Supersymmetric fermions on a graph of six sites and eight bonds

Spinless fermions may not occupy both ends of a bond, and the bonds are 1–2, 1–3, 2–3, 2–4, 3–5, 4–5, 4–6, 5–6. Pᵢ projects on the states with all neighbours of i empty, and H = Σᵢ λᵢ²Pᵢ + Σ λᵢλⱼ(Pᵢc†ᵢcⱼPⱼ + h.c.), the second sum over bonds. Find the lowest eigenvalue E₀, and the particle numbers N at which it occurs, for
  (a) λ = (3, 2, 2, 2, 2, 3)
  (b) λ = (1, 2, 2, 2, 2, 1)
  (c) λ = (1, 1, 1, 1, 1, 1)
  (d) λ = (2, 1, 1, 1, 1, 2)

(a) Q = Σ λᵢcᵢPᵢ has Q² = 0 and QQ† + Q†Q = H. So H ≥ 0, and Q pairs every state of positive energy with one of the other parity. Counting configurations by N gives Witten's index 1 − 6 + 7 = 2, so E₀ = 0. With kets listing the occupied sites, created in ascending order, Q|i⟩ = λᵢ|∅⟩ and
  Q|14⟩ = −2|1⟩ + 3|4⟩; Q|15⟩ = −2|1⟩ + 3|5⟩; Q|16⟩ = −3|1⟩ + 3|6⟩; Q|25⟩ = −2|2⟩ + 2|5⟩; Q|26⟩ = −3|2⟩ + 2|6⟩; Q|34⟩ = −2|3⟩ + 2|4⟩; Q|36⟩ = −3|3⟩ + 2|6⟩
On N = 1 to 2, Q has the ranks 1, 5, whatever the λ, as rescaling each ket by the product of its λᵢ shows. A sector has as many zero-energy states as configurations, minus the ranks of Q into it and out of it. At N = 2 the number of zero-energy states is 7 − 5 = 2, such as 6|15⟩ − 4|16⟩ − 9|25⟩ + 6|26⟩. On that state Q gives the coefficients −12 + 12 on |1⟩, 18 − 18 on |2⟩, 18 − 18 on |5⟩, −12 + 12 on |6⟩, and Q† finds no free site. All these sums vanish. So E₀ = 0, and it occurs only at N = 2.

(b) Now
  Q|14⟩ = −2|1⟩ + |4⟩; Q|15⟩ = −2|1⟩ + |5⟩; Q|16⟩ = −|1⟩ + |6⟩; Q|25⟩ = −2|2⟩ + 2|5⟩; Q|26⟩ = −|2⟩ + 2|6⟩; Q|34⟩ = −2|3⟩ + 2|4⟩; Q|36⟩ = −|3⟩ + 2|6⟩
On N = 1 to 2, Q has the ranks 1, 5. At N = 2 the number of zero-energy states is 7 − 5 = 2, such as 2|15⟩ − 4|16⟩ − |25⟩ + 2|26⟩. On that state Q gives the coefficients −4 + 4 on |1⟩, 2 − 2 on |2⟩, 2 − 2 on |5⟩, −4 + 4 on |6⟩, and Q† finds no free site. All these sums vanish. So E₀ = 0, and it occurs only at N = 2.

(c) Now
  Q|14⟩ = −|1⟩ + |4⟩; Q|15⟩ = −|1⟩ + |5⟩; Q|16⟩ = −|1⟩ + |6⟩; Q|25⟩ = −|2⟩ + |5⟩; Q|26⟩ = −|2⟩ + |6⟩; Q|34⟩ = −|3⟩ + |4⟩; Q|36⟩ = −|3⟩ + |6⟩
On N = 1 to 2, Q has the ranks 1, 5. At N = 2 the number of zero-energy states is 7 − 5 = 2, such as |15⟩ − |16⟩ − |25⟩ + |26⟩. On that state Q gives the coefficients −1 + 1 on |1⟩, 1 − 1 on |2⟩, 1 − 1 on |5⟩, −1 + 1 on |6⟩, and Q† finds no free site. All these sums vanish. So E₀ = 0, and it occurs only at N = 2.

(d) Now
  Q|14⟩ = −|1⟩ + 2|4⟩; Q|15⟩ = −|1⟩ + 2|5⟩; Q|16⟩ = −2|1⟩ + 2|6⟩; Q|25⟩ = −|2⟩ + |5⟩; Q|26⟩ = −2|2⟩ + |6⟩; Q|34⟩ = −|3⟩ + |4⟩; Q|36⟩ = −2|3⟩ + |6⟩
On N = 1 to 2, Q has the ranks 1, 5. At N = 2 the number of zero-energy states is 7 − 5 = 2, such as 2|15⟩ − |16⟩ − 4|25⟩ + 2|26⟩. On that state Q gives the coefficients −2 + 2 on |1⟩, 4 − 4 on |2⟩, 4 − 4 on |5⟩, −2 + 2 on |6⟩, and Q† finds no free site. All these sums vanish. So E₀ = 0, and it occurs only at N = 2.